Shooting with a truncated series for a Coulomb-plus-linear potential in four dimensions

(a) A particle in four dimensions has H = −∇² + V with V = 2r − 1/r (ħ²/2m = 1). E₀ is its lowest energy. Enclose E₀ with a few terms of a Taylor series.
(b) E₀ is its lowest energy with angular momentum ℓ = 1. The rest is as in (a).

Bounds are rounded outwards (lower ones down, upper ones up). Gaps and percentages come from the rounded numbers as printed.

(a) The ground state has no node, so work among radial states. Here ∇²ψ = ψ″ + 3ψ′/r, with weight r³.

Solve (H − E)Pφ = 0 by a series P = Σcₙrⁿ with c₀ = 1, and cut it off, leaving (H − E)Pφ = Rφ. If P > 0 and R ≥ 0, Barta's inequality gives E₀ ≥ E. If R ≤ 0 up to a first zero of P, then Pφ cut off there is a trial state, and E₀ ≤ E.

With E = 10/3 and φ = e^(−r), n(n + 2)cₙ = 2ncₙ₋₁ − (13/3)cₙ₋₂ + 2cₙ₋₃. So c₁ = 2/3, c₂ = (8/3 − 13/3)/8 = −5/24, c₃ = (−5/4 − 26/9 + 2)/15 = −77/540 and c₄ = (−154/135 + 65/72 + 4/3)/24 = 1183/25920. Stopping there,
  P = 1183r⁴/25920 − 77r³/540 − 5r²/24 + 2r/3 + 1 = (r − 3)²(1183r²/25920 + 21r/160 + 1/9) + 11r²/192 + 73r/480 > 0
  R = 1183r⁵/12960 − 7511r⁴/15552 + 947r³/1440 = (1183/12960)r³(r − 8/3)² + 301r⁴/77760 + 199r³/23328 ≥ 0
so E₀ ≥ 10/3 > 3.33.

With E = 4 and φ = e^(−3r/2), n(n + 2)cₙ = (3n + 1/2)cₙ₋₁ − (25/4)cₙ₋₂ + 2cₙ₋₃. So c₁ = (7/2)/3 = 7/6, c₂ = (91/12 − 25/4)/8 = 1/6 and c₃ = (19/12 − 175/24 + 2)/15 = −89/360. Stopping there,
  P(4) = 1 + 14/3 + 8/3 − 712/45 < 0
  −R = 89r⁴/180 − 541r³/288 + 259r²/144 = (89/180)r²(r − 2705/1424)² + 3953r²/273408 ≥ 0 up to r = 4
so E₀ ≤ 4.

So 3.33 ≤ E₀ ≤ 4.00, a gap of 37% of the kinetic energy (1.83). Numerically (uncertified) E₀ ≈ 3.728. On the same scale the lower bound misses it by 22%, and the upper by 15%.

(b) Writing ψ = rYf(r), with Y a spherical harmonic, makes f a radial function in 6 dimensions, with ∇²f = f″ + 5f′/r and weight r⁵.

With E = 5 and φ = e^(−2r), n(n + 4)cₙ = (4n + 5)cₙ₋₁ − 9cₙ₋₂ + 2cₙ₋₃. So c₁ = 9/5 and c₂ = (117/5 − 9)/12 = 6/5. Stopping there,
  P = 6r²/5 + 9r/5 + 1 > 0
  R = 12r³/5 − 36r²/5 + 31r/5 = (12/5)r(r − 3/2)² + 4r/5 ≥ 0
so E₀ ≥ 5.

With E = 6 and φ = e^(−3r/2), n(n + 4)cₙ = (3n + 7/2)cₙ₋₁ − (33/4)cₙ₋₂ + 2cₙ₋₃. So c₁ = (13/2)/5 = 13/10, c₂ = (247/20 − 33/4)/12 = 41/120 and c₃ = (205/48 − 429/40 + 2)/21 = −1069/5040. Stopping there,
  P(5) = 1 + 13/2 + 205/24 − 26725/1008 < 0
  −R = 1069r⁴/2520 − 16351r³/6720 + 2209r²/630 = (1069/2520)r²(r − 23/8)² + 121r³/20160 + r²/53760 ≥ 0 up to r = 5
so E₀ ≤ 6.

With E = 29/5 and φ = e^(−2r), n(n + 4)cₙ = (4n + 5)cₙ₋₁ − (49/5)cₙ₋₂ + 2cₙ₋₃. So c₁ = 9/5, c₂ = (117/5 − 49/5)/12 = 17/15, c₃ = (289/15 − 441/25 + 2)/21 = 272/1575 and c₄ = (272/75 − 833/75 + 18/5)/32 = −97/800. Stopping there,
  P(6) = 1 + 54/5 + 204/5 + 6528/175 − 7857/50 < 0
  −R = 97r⁵/400 − 386479r⁴/252000 + 88453r³/36000 = (97/400)r³(r − 19/6)² + 551r⁴/252000 + 607r³/24000 ≥ 0 up to r = 6
so E₀ ≤ 29/5 = 5.8.

So 5.00 ≤ E₀ ≤ 5.80, a gap of 36% of the kinetic energy (2.22). Numerically (uncertified) E₀ ≈ 5.492. On the same scale the lower bound misses it by 22%, and the upper bounds 6.00 and 5.80 by 23% and 14%.